Entropy of a five-state model with exclusions on the square lattice

Each site of the infinite square lattice is in one of the states a, b, c, d, e. Nearest neighbours must form one of the pairs aa, ab, ac, bb, cd, ce, de, in either order. All allowed configurations have weight 1. Bound κ = lim Z^(1/N), where Z sums these weights on a rectangle of N sites with free boundaries. The entropy per site is ln κ.

Bounds are rounded outwards (lower ones down, upper ones up), and the gaps between them come from the printed numbers.

Let λₙ and μₙ be the growth factors of Z per row on an open strip and on a cylinder, with rows of n sites. Building Z column by column instead uses a matrix S that is symmetric, because the weights are mirror symmetric. Rayleigh's principle for S, with half of a strip as trial vector, gives κ^(n−m) ≥ λₙ/λₘ for odd m < n, and tr Sⁿ gives κⁿ ≤ μₙ for even n (Calkin–Wilf).

Each growth factor is the top eigenvalue of a transfer matrix T. Rows equivalent under spatial symmetry or exchanging d with e form one class. Entry (i, j) sums the weights of all rows of class j that can follow one of class i. Rows that are forbidden, or that nothing can follow, are left out.

Strip of 1, on a, b, c, d: T = [1 1 1 0; 1 1 0 0; 1 0 0 2; 0 0 1 1] has the characteristic factor x⁴ − 3x³ − x² + 6x − 1, so λ₁ ≈ 2.5085.
Strip of 2, on aa, ab, ac, bb, cd, de: T = [1 2 2 1 0 0; 1 2 1 1 0 0; 1 1 1 0 2 0; 1 2 0 1 0 0; 0 0 1 0 2 1; 0 0 0 0 2 1] maps (58, 50, 38, 42, 17, 9) to (276, 238, 180, 200, 81, 43), so 180/38 ≤ λ₂ ≤ 43/9. Numerically, λ₂ ≈ 4.7558. Closing it changes nothing, so μ₂ = λ₂.
Strip of 3, on aaa, aab, aac, aba, abb, aca, acd, bab, bac, bbb, cac, cdc, cde, dcd, dce, ded: T = [1 2 2 1 2 1 0 1 2 1 1 0 0 0 0 0; 1 2 1 1 2 1 0 1 1 1 0 0 0 0 0 0; 1 1 1 1 1 1 2 0 0 0 0 0 0 0 0 0; 1 2 2 1 2 0 0 1 2 1 1 0 0 0 0 0; 1 2 1 1 2 0 0 1 1 1 0 0 0 0 0 0; 1 2 2 0 0 0 0 1 2 0 1 2 0 0 0 0; 0 0 1 0 0 0 0 0 1 0 1 2 1 0 0 0; 1 2 0 1 2 1 0 1 0 1 0 0 0 0 0 0; 1 1 0 1 1 1 2 0 0 0 0 0 0 0 0 0; 1 2 0 1 2 0 0 1 0 1 0 0 0 0 0 0; 1 0 0 1 0 1 4 0 0 0 0 0 0 2 2 0; 0 0 0 0 0 1 4 0 0 0 0 0 0 2 2 1; 0 0 0 0 0 0 1 0 0 0 0 0 1 1 1 1; 0 0 0 0 0 0 0 0 0 0 1 2 2 0 0 1; 0 0 0 0 0 0 0 0 0 0 1 2 2 0 0 0; 0 0 0 0 0 0 0 0 0 0 0 1 2 1 0 1], so λ₃ ≈ 9.6983.
Cylinder of 3, on aaa, aab, aac, abb, bbb, cde: T = [1 3 3 3 1 0; 1 3 2 3 1 0; 1 2 2 1 0 0; 1 3 1 3 1 0; 1 3 0 3 1 0; 0 0 0 0 0 2] has the characteristic factor x² − 8x − 8, so μ₃ = 4 + 2√6 ≈ 8.8990.
Cylinder of 4, on aaaa, aaab, aaac, aabb, abab, abac, abbb, acac, acdc, bbbb, cdcd, cdce, cded, dede: T = [1 4 4 4 2 4 4 2 0 1 0 0 0 0; 1 4 3 4 2 3 4 1 0 1 0 0 0 0; 1 3 3 2 1 2 1 1 2 0 0 0 0 0; 1 4 2 4 2 2 4 0 0 1 0 0 0 0; 1 4 2 4 2 2 4 1 0 1 0 0 0 0; 1 3 2 2 1 2 1 1 2 0 0 0 0 0; 1 4 1 4 2 1 4 0 0 1 0 0 0 0; 1 2 2 0 1 2 0 1 4 0 2 2 0 0; 0 0 1 0 0 1 0 1 4 0 2 2 1 0; 1 4 0 4 2 0 4 0 0 1 0 0 0 0; 0 0 0 0 0 0 0 1 4 0 2 2 2 1; 0 0 0 0 0 0 0 1 4 0 2 2 2 0; 0 0 0 0 0 0 0 0 1 0 1 1 3 1; 0 0 0 0 0 0 0 0 0 0 2 0 4 1], so μ₄ ≈ 18.751.

Each eigenvalue lies between a Rayleigh quotient and the largest ratio (Tv)ᵢ/vᵢ of a positive vector (Collatz–Wielandt), and what follows uses those enclosures unrounded, or the exact values. The table takes the best m, and gives the least gap so far in ln κ over the entropy, Δ ≈ 0.731 per site. The time at n = 5 includes finding μ₅.
n | m | κ ≥ | κ ≤ | gap/Δ | time
2 | 1 | 1.8959 | 2.1808 | 19% | <0.01 s
3 | 1 | 1.9662 | – | 14% | <0.01 s
4 | 3 | 2.0680 | 2.0810 | 0.86% | 0.02 s
5 | 3 | 2.0713 | – | 0.64% | 0.07 s
6 | 5 | 2.07636 | 2.07731 | 0.063% | 0.6 s
7 | 5 | 2.07661 | – | 0.046% | 0.6 s
8 | 7 | 2.076996 | 2.077079 | 0.0055% | 16 s

Parity matters here: μ₃^(1/3) = 2.0723 is below κ. The trial vector may also weight the states a, b, c, d, e along each side of the strip: (2, 2, 1, 1, 1) lifts √(λ₃/λ₁) from 1.9662 to 2.0741, and (3, 3, 2, 0, 2) lifts √(λ₅/λ₃) from 2.071357 to 2.077036.

Altogether 2.077036 ≤ κ ≤ 2.077079, so 0.730941 ≤ ln κ ≤ 0.730963. With activities exp(∓0.02) for state a, μ₈ gives κ ≤ 2.054377 and κ ≤ 2.100249. By convexity, with κ ≥ 2.077036, its share ρ of the sites obeys 0.5484 ≤ ρ ≤ 0.5558.